Band minimum with anisotropic spin–orbit coupling, in an oblique lattice with plane group p1

A spin-½ particle in the infinite plane has H = p² + 0.8 p₁σy − 0.4 p₂σx + V, where p₁ and p₂ are the components of −i∇ along ∇x and across it (on the side of ∇y), and

V = −0.3 C₁ − 0.3 C₂ + 0.3 C₃
C₁ = cos x
C₂ = cos y
C₃ = sin(x + y)

The coordinates are the phases bᵢ·r of the cell's reciprocal basis, so ∇² = ∂x² + 0.5∂x∂y + 1.5∂y², with energies in units of ħ²b₁²/2m. Reciprocal vectors G = (h, j) have integer entries, and |G|² = h² + 0.5hj + 1.5j². Bound its least energy E₁ over all Bloch vectors. Γ is the point k = 0.

Bounds are rounded outwards (lower ones down, upper ones up), and squared distances are rounded up. Percentages come from the printed numbers.

Term by term V ≥ −(0.3×1 + 0.3×1 + 0.3×1) = −0.9, and subdividing the cell proves V ≥ v = −0.78. First bound E₀, the least energy of p² + V, whose eigenfunction is positive and so fully symmetric.

function | t = p² | mean square
f₁ = 1 | 0 | 1
f₂ = cos x | 1 | 1/2
f₃ = cos y | 1.5 | 1/2
f₄ = sin y | 1.5 | 1/2
f₅ = cos(x − y) | 2 | 1/2
f₆ = cos(x + y) | 3 | 1/2
f₇ = sin(x + y) | 3 | 1/2
f₈ = cos 2x | 4 | 1/2
f₉ = sin(2x + y) | 6.5 | 1/2

C₁f₁ = f₂
C₂f₁ = f₃
C₃f₁ = f₇
Vf₁ = −0.3 f₂ − 0.3 f₃ + 0.3 f₇
C₁f₂ = (1/2) f₁ + (1/2) f₈
C₂f₂ = (1/2) f₅ + (1/2) f₆
C₃f₂ = (1/2) f₄ + (1/2) f₉
Vf₂ = −0.15 f₁ + 0.15 f₄ − 0.15 f₅ − 0.15 f₆ − 0.15 f₈ + 0.15 f₉

Orthogonal to f₁ and f₂, p² + V ≥ t + v ≥ 1 − 0.78 = 0.22. So E = −0.116 is a lower bound if the Schur complement of p² + V − E on f₁ and f₂ is nonnegative. Each other function lowers that by at most the product of its couplings over t + v − E, which leaves [[a, b], [b, c]], with
a = 0.116 − 0.045/0.836 − 0.045/2.336 ≥ 0.0429
c = 0.558 − 0.01125/0.836 − 0.01125/1.336 − 0.01125/2.336 − 0.01125/3.336 − 0.01125/5.836 ≥ 0.526
b = −0.15
As a > 0 and ac ≥ b², E₀ ≥ −0.116. From above, f₁ + u f₂ has energy (−0.3 u + 0.5 u²)/(1 + 0.5 u²), and u = 0.29 gives E₀ ≤ −0.043. More functions give −0.0890 ≤ E₀ ≤ −0.0889.

Without V the least energy is min [p² − 0.8 |p|] = −0.16, so E₁ ≥ −0.940. Multiplying the minimizing spinor plane wave by that eigenfunction gives E₁ ≤ E₀ − 0.16 ≤ −0.248. Completing squares, H = (p₁ + 0.4σy)² + (p₂ − 0.2σx)² − 0.2 + V. A gauge field, even a matrix one, can't bring the kinetic energy below that of the spinor's modulus, so this diamagnetic inequality gives E₁ ≥ E₀ − 0.2 ≥ −0.289. Or give a share s of p² to the spin terms and the rest to V, and add the two parts' least energies. These rows include the best of s = 0.1, 0.2, …, 0.9:

s | spin part ≥ | lattice part ≥ | E₁ ≥
0.4 | −0.400 | −0.145 | −0.545
0.6 | −0.267 | −0.207 | −0.474
0.8 | −0.200 | −0.333 | −0.533

The equal energies at ±k (time reversal) leave 1/2 of the zone, a polygon with corners (3/23, −12/23), (−3/23, 12/23), (14/23, −10/23), (9/23, 10/23) and (9/23, −13/23). Keep 78 spinor waves, and use H ≥ p² − 0.8 |p| − 0.78 on the rest, with |p| ≥ |G| − max |k|, in a Schur complement at energy 0.6, to get a lower matrix. Cut the domain into cells, and let μ be the lower matrix's least eigenvalue at k, which is at most the lowest band there. For any point c, μ − |k − c|² is concave in k, so its least value at the corners bounds the whole cell. With rounded entries, eight triangles give E₁ ≥ −0.282:

corners | μ there | c | squared distance to c | least difference
(0, 0), (−3/23, 12/23), (9/23, 10/23) | −0.145, −0.067, −0.110 | (0.17, 0.21) | 0.113, 0.190, 0.150 | −0.260
(3/23, −12/23), (0, 0), (6/23, −1/23) | −0.067, −0.145, −0.234 | (0.22, −0.18) | 0.199, 0.078, 0.033 | −0.267
(3/23, −12/23), (14/23, −10/23), (6/23, −1/23) | −0.067, −0.110, −0.234 | (0.27, −0.2) | 0.198, 0.158, 0.037 | −0.271
(3/23, −12/23), (14/23, −10/23), (9/23, −13/23) | −0.067, −0.110, −0.110 | (0.41, −0.47) | 0.090, 0.045, 0.015 | −0.157
(6/23, −1/23), (0, 0), (9/23, 10/23) | −0.234, −0.145, −0.110 | (0.31, 0.12) | 0.047, 0.137, 0.169 | −0.282
(6/23, −1/23), (1/2, 0), (15/46, 9/46) | −0.234, −0.244, −0.228 | (0.37, 0.04) | 0.027, 0.017, 0.035 | −0.263
(6/23, −1/23), (14/23, −10/23), (1/2, 0) | −0.234, −0.110, −0.244 | (0.44, −0.11) | 0.033, 0.160, 0.026 | −0.270
(15/46, 9/46), (1/2, 0), (9/23, 10/23) | −0.228, −0.244, −0.110 | (0.47, 0.11) | 0.026, 0.018, 0.152 | −0.262

Ritz's value at about (0.399, −0.001), found by the bisection below, gives E₁ ≤ −0.251846. The slack is the distance to the best upper bound, as a share of E₀ − E₁ ≈ 0.163. Now bisect the worst cell repeatedly, each half keeping its parent's bound if that is better. Here the corner values and distances aren't rounded.

method | E₁ ≥ | slack | time
diamagnetic | −0.289 | 23% | –
sharing, s = 0.6 | −0.474 | 136% | –
three triangles | −0.488 | 145% | 11 ms
eight triangles | −0.280 | 17% | 44 ms
30 triangles | −0.2535 | 1.0% | 0.2 s
120 triangles | −0.251847 | 0.00061% | 0.98 s

So −0.251847 ≤ E₁ ≤ −0.251846. At Γ the band is at least −0.145, so the minimum isn't there. The spin terms gain between 1.01 and 1.02 times what they do without V. At other couplings:

spin–orbit terms times | E₀ − E₁ | without V | a near-best k
0.5 | [0.040, 0.041] | 0.040 | (0.20, −0.001)
1 | [0.162, 0.163] | 0.160 | (0.40, −0.001)
1.5 | [0.365, 0.366] | 0.360 | (0.40, 0.003)